Casimir bounds for Mn₇Cu₃ as a 10-site fragment of the face-centred cubic lattice

Sites 1, 4, 5, 7, 8, 9, 10 are Mn²⁺ (s = 5/2); sites 2, 3, 6 are Cu²⁺ (s = 1/2). H = Σ J Sᵢ·Sⱼ over 20 bonds (model values, cm⁻¹):
J = 40 on 2–3, 2–6, 3–6
J = 20 on 1–2, 1–3, 2–5, 3–4, 3–7, 3–8, 5–6, 6–7, 6–9, 6–10
J = 3 on 4–7, 4–8, 7–8, 7–9, 7–10, 8–10, 9–10
Bound E₀, the lowest of its 2,239,488 energies, by splitting H into solvable pieces.

Bounds, including those in the coupled state's steps, are rounded outwards (lower ones down, upper ones up). Gaps, the slack and its shares come from the printed numbers.

If H is a sum of pieces, E₀ is at least the sum of their lowest eigenvalues. S(A) sums the spins on the sites A, so S(A)² = Σ s(s+1) + 2Σ Sᵢ·Sⱼ. Two such spins of sizes a and b, coupled to c (written a ⊗ b → c), have S(A)·S(B) = [c(c+1) − a(a+1) − b(b+1)]/2. Images are under (1 5)(3 6)(4 9)(8 10).

Minimizing each bond, E₀ ≥ −10×20×(1/2)×(5/2 + 1) − 3×40×(1/2)×(1/2 + 1) − 7×3×(5/2)×(5/2 + 1) = −623.75. That would need S₇·S(3,4,6,8,9,10) = −2×1.75 − 4×8.75 = −38.5, below its minimum −30.

A star is a site with some of its neighbours. A linear program shares the couplings among stars:
  20 S₃·S(1,2,4,6,7,8) ≥ −20×(1/2)×(11 + 1) = −120; likewise S₆·S(2,3,5,7,9,10)
  20 S₂·S(1,3,5,6) ≥ −20×(1/2)×(6 + 1) = −70
  1.5 S₇·S(4,8,9,10) ≥ −1.5×(5/2)×(10 + 1) = −41.25
  1.5 S₈·S(4,7,10) ≥ −1.5×(5/2)×(15/2 + 1) = −31.875; likewise S₁₀·S(7,8,9)
  1.5 S₄·S(7,8) ≥ −1.5×(5/2)×(5 + 1) = −22.5; likewise S₉·S(7,10)
Pairs in several pieces get their full J: 2×20 = 40 on 2–3, 3–6; 2×1.5 = 3 on 4–7, 4–8, 7–8, 8–10 (and pairs equivalent by symmetry). So E₀ ≥ −2×120 − 70 − 41.25 − 2×31.875 − 2×22.5 = −460. No weights do better: ⟨Sᵢ·Sⱼ⟩ = −1.25 on 1–2, 2–5, 3–4, 3–7, 3–8, 6–7, 6–9, 6–10; −1.5 on 1–3, 5–6; −0.5 on 2–3, 2–6; −0.25 on 3–6; −7.5 on 4–7, 4–8, 7–9, 8–10, 9–10; −6.25 on 7–8, 7–10 obeys all such inequalities at this energy. But it makes S(3,4,7,8)² = 27 + 2×(−3×1.25 − 2×7.5 − 6.25) = −23, below its minimum 0.

Adding triangles and tetrahedra:
  17 S₃·S(1,2,4,6,7,8) ≥ −17×(1/2)×(11 + 1) = −102; likewise S₆·S(2,3,5,7,9,10)
  14 S₂·S(1,3,5,6) ≥ −14×(1/2)×(6 + 1) = −49
  1.5 S(3,4,7,8)² ≥ 0; likewise S(6,7,9,10)²
  1.5 S(1,2,3)² ≥ 1.5×(3/2)×(5/2) = 5.625; likewise S(2,5,6)²
  3 S₂·S(1,5) ≥ −3×(1/2)×(5 + 1) = −9
  3 S(2,3,6)² ≥ 3×(1/2)×(3/2) = 2.25
  3 S₈·S₁₀ ≥ −3×(5/2)×(5/2 + 1) = −26.25
Pairs in several pieces get their full J: 14 + 2×3 = 20 on 1–2; 17 + 3 = 20 on 1–3, 3–4, 3–7, 3–8; 17 + 14 + 6 + 3 = 40 on 2–3; 2×17 + 6 = 40 on 3–6 (and pairs equivalent by symmetry). Subtract the squares' s(s+1) terms, 18×0.75 + 12×8.75 = 118.5. So E₀ ≥ −2×102 − 49 + 2×5.625 − 9 + 2.25 − 26.25 − 118.5 = −393.25. Bicliques such as S(3,7)·S(4,6,8) gain nothing.

S(A)², S(B)² and S(A)·S(B) commute, so mixed pieces are solvable too, bonded or not:
  14.4 S₃·S(1,2,4,6,7,8) + 0.6 S(1,2,4,6,7,8)² is least at 1/2 ⊗ 6 → 11/2: 14.4×(−3.5) + 0.6×42 = −25.2 [2 images]
  −1.2 S(1,2)·S(4,7,8) + 0.65 S(1,2)² + 0.4 S(4,7,8)² is least at 2 ⊗ 5/2 → 9/2: −1.2×5 + 0.65×6 + 0.4×8.75 = 1.4 [2 images]
  14.4 S₂·S(1,3,5,6) + 0.7 S(1,3,5,6)² is least at 1/2 ⊗ 5 → 9/2: 14.4×(−3) + 0.7×30 = −22.2
  5.6 S₃·S(4,6,7,8) + 0.35 S(4,6,7,8)² is least at 1/2 ⊗ 4 → 7/2: 5.6×(−2.5) + 0.35×20 = −7 [2 images]
  −1.4 S(1,3)·S(5,6) + 0.6 S(1,3)² + 0.6 S(5,6)² is least at 2 ⊗ 2 → 4: −1.4×4 + 0.6×6 + 0.6×6 = 1.6
  −1.9 S₃·S(7,9,10) + 0.15 S(7,9,10)² is least at 1/2 ⊗ 5/2 → 3: −1.9×1.25 + 0.15×8.75 = −1.0625 [2 images]
  3 S₁·S(2,3) + 5.25 S(2,3)² is least at 5/2 ⊗ 1 → 3/2: 3×(−3.5) + 5.25×2 = 0 [2 images]
  −0.5 S₃·S(2,5) + 0.05 S(2,5)² is least at 1/2 ⊗ 2 → 5/2: −0.5×1 + 0.05×6 = −0.2 [2 images]
  −0.7 S₁·S₆ ≥ −0.7×(5/2)×(1/2) = −0.875; likewise S₃·S₅
  3 S₈·S₁₀ ≥ −3×(5/2)×(5/2 + 1) = −26.25
Pairs in several pieces get their full J: 14.4 + 3 + 1.3 + 1.2 + 0.1 = 20 on 1–2; 14.4 + 3 + 1.4 + 1.2 = 20 on 1–3; 1.2 − 1.2 = 0 on 1–4, 1–7, 1–8, 2–4, 2–8; 1.4 − 1.4 = 0 on 1–5; 1.4 + 1.2 − 0.5 − 0.7 − 1.4 = 0 on 1–6; 2×14.4 + 10.5 + 1.2 − 0.5 = 40 on 2–3; 2×1.2 − 2×1.2 = 0 on 2–7; 14.4 + 5.6 = 20 on 3–4, 3–8; 2×14.4 + 2×5.6 + 1.4 − 1.4 = 40 on 3–6; 14.4 + 5.6 + 1.2 + 0.7 − 1.9 = 20 on 3–7; 1.2 + 0.7 − 1.9 = 0 on 3–9, 3–10; 1.2 + 0.8 + 0.7 + 0.3 = 3 on 4–7, 4–8, 7–8 (and pairs equivalent by symmetry). Subtract the squares' s(s+1) terms, 28.1×0.75 + 14.2×8.75 = 145.325. So E₀ ≥ −2×25.2 + 2×1.4 − 22.2 − 2×7 + 1.6 − 2×1.0625 − 2×0.2 − 2×0.875 − 26.25 − 145.325 = −258.05.

Any state's mean energy bounds E₀ from above. A collinear state with 2, 3, 6, 8, 9 down frustrates 2–3, 2–6, 3–6, 3–8, 4–7, 6–9, 7–10 and gives −8×25 − 5×18.75 + 3×10 + 2×18.75 + 2×25 = −176.25. In a coupled state Sᵢ acts as gᵢS(A) (projection theorem), with g = 1 at first. Joining A to B adds the energy K times the product S(A)·S(B), where K = Σ J gᵢgⱼ over the bonds between them:
  Align S(3,4,10) to 11/2: g = 1/11 for s = 1/2 and 5/11 for s = 5/2, inner bonds 20×1.25 = 25.
  Align S(5,9) to 5: g = 1/2.
  Align S(7,8) to 5: g = 1/2, inner bonds 3×6.25 = 18.75.
  S(3,4,10) with S(7,8), 11/2 ⊗ 5 → 1/2: product (0.75 − 35.75 − 30)/2 = −32.5, K = 2×20×(1/11)×(1/2) + 4×3×(5/11)×(1/2) = 50/11, energy −1625/11; g scales by (35.75 − 32.5)/0.75 = 13/3 and −10/3.
  S₁ with S(3,4,7,8,10), 5/2 ⊗ 1/2 → 2: product (6 − 8.75 − 0.75)/2 = −1.75, K = 20×(13/33) = 260/33, energy −455/33; g scales by (8.75 − 1.75)/6 = 7/6 and −1/6.
  S(5,9) with S₆, 5 ⊗ 1/2 → 9/2: product (24.75 − 30 − 0.75)/2 = −3, K = 2×20×(1/2) = 20, energy −60; g scales by (30 − 3)/24.75 = 12/11 and −1/11.
  S(1,3,4,7,8,10) with S(5,6,9), 2 ⊗ 9/2 → 13/2: product (48.75 − 6 − 24.75)/2 = 9, K = 40×(−1/11)×(−13/198) + 20×(−1/11)×(5/18) + 3×(5/18)×(6/11) + 20×(−65/198)×(−1/11) + 3×(−65/198)×(6/11) = 30/121, energy 270/121; g scales by (6 + 9)/48.75 = 4/13 and 9/13.
  S(1,3…10) with S₂, 13/2 ⊗ 1/2 → 6: product (42 − 48.75 − 0.75)/2 = −3.75, K = 20×(14/39) + 40×(−2/99) + 20×(54/143) + 40×(−9/143) > 11.406, energy < −42.77.
So E₀ ≤ 25 + 18.75 − 1625/11 − 455/33 − 60 + 270/121 − 42.77 < −218.30, with S = 6.

method | certified E₀ | relative gap to −237.05
20 bonds | ≥ −623.75 | 163%
+ 214 stars | ≥ −460.00 | 94%
+ 15 triangles and tetrahedra | ≥ −393.25 | 66%
+ 24 bicliques | ≥ −393.25 | 66%
17 pieces as above | ≥ −258.05 | 8.9%
best mixed pieces found (2 s) | ≥ −256.99 | 8.4%
SDP, ⟨O†O⟩ ≥ 0 for O linear in the spins (25 moments, <0.1 s) | ≥ −379.42 | 60%
SDP, O quadratic (491 moments, 0.4 s) | ≥ −242.24 | 2.2%
collinear | ≤ −176.25 | 26%
coupled | ≤ −218.30 | 7.9%
matrix-product state (80 multiplets kept, S = 6, 6 s) | ≤ −237.05 | 0

Uncertified ⟨Sᵢ·Sⱼ⟩, averaged over images, in the matrix-product state (coupled state in brackets): −1.31 (−1.38) on 1–2, −1.15 (−1.09) on 1–3, 0.06 (0.16) on 2–3, −0.36 (−0.13) on 3–4, −0.21 (0.05) on 3–6, −0.08 (−0.85) on 3–7, −1.32 (−0.60) on 3–8, −6.89 (−3.01) on 4–7, 0.10 (−4.50) on 4–8, −0.08 (−0.57) on 7–8, −7.92 (−7.39) on 8–10. The last split's slack, −237.05 + 258.05 = 21, divides among its pieces by how far their means in that state (from unrounded correlations) exceed their minima:
piece | mean | minimum | share with images
−1.2 S(1,2)·S(4,7,8) + 0.65 S(1,2)² + 0.4 S(4,7,8)² | 3.2 | 1.4 | 17%
−1.4 S(1,3)·S(5,6) + 0.6 S(1,3)² + 0.6 S(5,6)² | 4.4 | 1.6 | 13%
5.6 S₃·S(4,6,7,8) + 0.35 S(4,6,7,8)² | −5.7 | −7 | 12%
3 S₈·S₁₀ | −23.8 | −26.25 | 12%
3 S₁·S(2,3) + 5.25 S(2,3)² | 1.16 | 0 | 11%
14.4 S₃·S(1,2,4,6,7,8) + 0.6 S(1,2,4,6,7,8)² | −24.1 | −25.2 | 10%
−1.9 S₃·S(7,9,10) + 0.15 S(7,9,10)² | −0.01 | −1.0625 | 10%
−0.7 S₁·S₆ | −0.17 | −0.875 | 7%
−0.5 S₃·S(2,5) + 0.05 S(2,5)² | 0.19 | −0.2 | 4%
14.4 S₂·S(1,3,5,6) + 0.7 S(1,3,5,6)² | −21.50 | −22.2 | 3%
Rounding makes the shares total 99%.